Ground-state energy of a 1:1 mixture of point ions with Z = 1 and 26 in 2 dimensions

Classical point ions of the species P and Q, with charges Z = 1 and 26, fill a plane in the proportions 1:1. The pair energy is Z_i Z_j/r. A rigid background of charge density −1 neutralizes them, so a formula unit takes the area 27. Bound E₀, the infimum of the energy per formula unit PQ over all periodic arrangements, with any cell.

Bounds are rounded outwards (lower ones down, upper ones up). Gaps and other differences come from the printed bounds.

Write 1/r = ∫ exp(−τr²) dτ/√(πτ). Each Gaussian is nonnegative and so is its transform, so it contributes at least the larger of 0 and ½[27π/τ − 677], from the mean density and ΣZ² = 677, before the background removes the first term. They cross at τ = (27/677)π. Integrating gives Onsager's smearing bound, E₀ ≥ −2 × 677 × √(27/677) ≥ −270.40.

Neutral crystals can coexist as thick slabs, and their energies add. The table gives Ewald energies per particle. It has the pure crystals and the best compounds tried (overall or for this composition), whose free parameters are tuned within a range.
formula | structure type | if unmixed | change | value, at most
P | triangular | – | – | −1.96051
Q | triangular | – | – | −259.91441
PQ | honeycomb | −130.93746 | −0.37 | −131.30718
PQ | checkerboard | −130.93746 | −0.14 | −131.08196
PQ | alternating rows (b/a = 1.3) | −130.93746 | 1.2 | −129.78086
P₂Q | centred honeycomb | −87.94514 | −0.58 | −88.52527
P₂Q | double rows (b/a = 2) | −87.94514 | −0.52 | −88.46454
P₃Q | centred kagome | −66.44899 | −0.26 | −66.71374
P₄Q | squares in squares | −53.55129 | −0.57 | −54.12530
P₆Q | triangles in triangles | −38.81107 | −0.59 | −39.39862
The lowest combination with the right composition is (1/2) Q + (1/2) P₂Q, with E ≤ −262.7451. Here P₂Q is p6mm with a = 5.686, Q at (0, 0), P at (1/3, 2/3).

More generally, replace each pair energy by a smooth h_ij(r) that is no larger. If the matrix of Fourier transforms ĥ_ij(k) is positive semidefinite, the sum of h over all pairs and self-pairs is a sum of squares over k, so keeping k = 0 alone gives E₀ ≥ [Σ n_i n_j ∫(h_ij − v_ij)/27 − Σ n_i h_ii(0)]/2, where n = 1, 1 and v_ij is the true pair energy. A semidefinite program takes h_ij as a Gaussian-smoothed pair energy plus a polynomial in r² times a Gaussian, and interval arithmetic verifies it. Its dual is the relaxed optimum, a set of neighbour shells (uncertified, and counted only above 0.02 neighbours) that no crystal need have. The table has the nearest shell of each kind of pair. Gaps are relative to the size of the upper bound.
method | P around P | Q around P | Q around Q | lower bound | gap | seconds (per Gaussian width)
Gaussians | – | – | – | −270.40 | 2.9% | –
degree 3 | 4.58 at 1.84 | 3.19 at 3.58 | 7.21 at 5.72 | −263.395 | 0.25% | 0.5
degree 7 | 1.7 at 4.12 | 3.29 at 3.39 | 5.81 at 5.55 | −262.8409 | 0.036% | 0.6
degree 15 | 0.063 at 3.92 | 3.22 at 3.37 | 5.83 at 5.55 | −262.8324 | 0.033% | 1.2
degree 25 | 0.24 at 3.94 | 3.22 at 3.37 | 5.83 at 5.55 | −262.8320 | 0.033% | 2.2
So −262.8320 ≤ E₀ ≤ −262.7451. For comparison, Q has 6 Q around Q at 5.48; P₂Q has 3 P around P at 3.28, 3 Q around P at 3.28 and 6 Q around Q at 5.69.

Do the species mix? For one species with Z = 1 at density 1, the same method proves an energy ε of at least −1.9605158 per particle. By scaling, a fully separated state, whatever its crystals, has E ≥ Σ n Z^(3/2) ε ≥ −261.8750, and the pure crystals above give E ≤ −261.8749. The combination above is lower, so mixing saves between 0.8701 and 0.9571 per formula unit.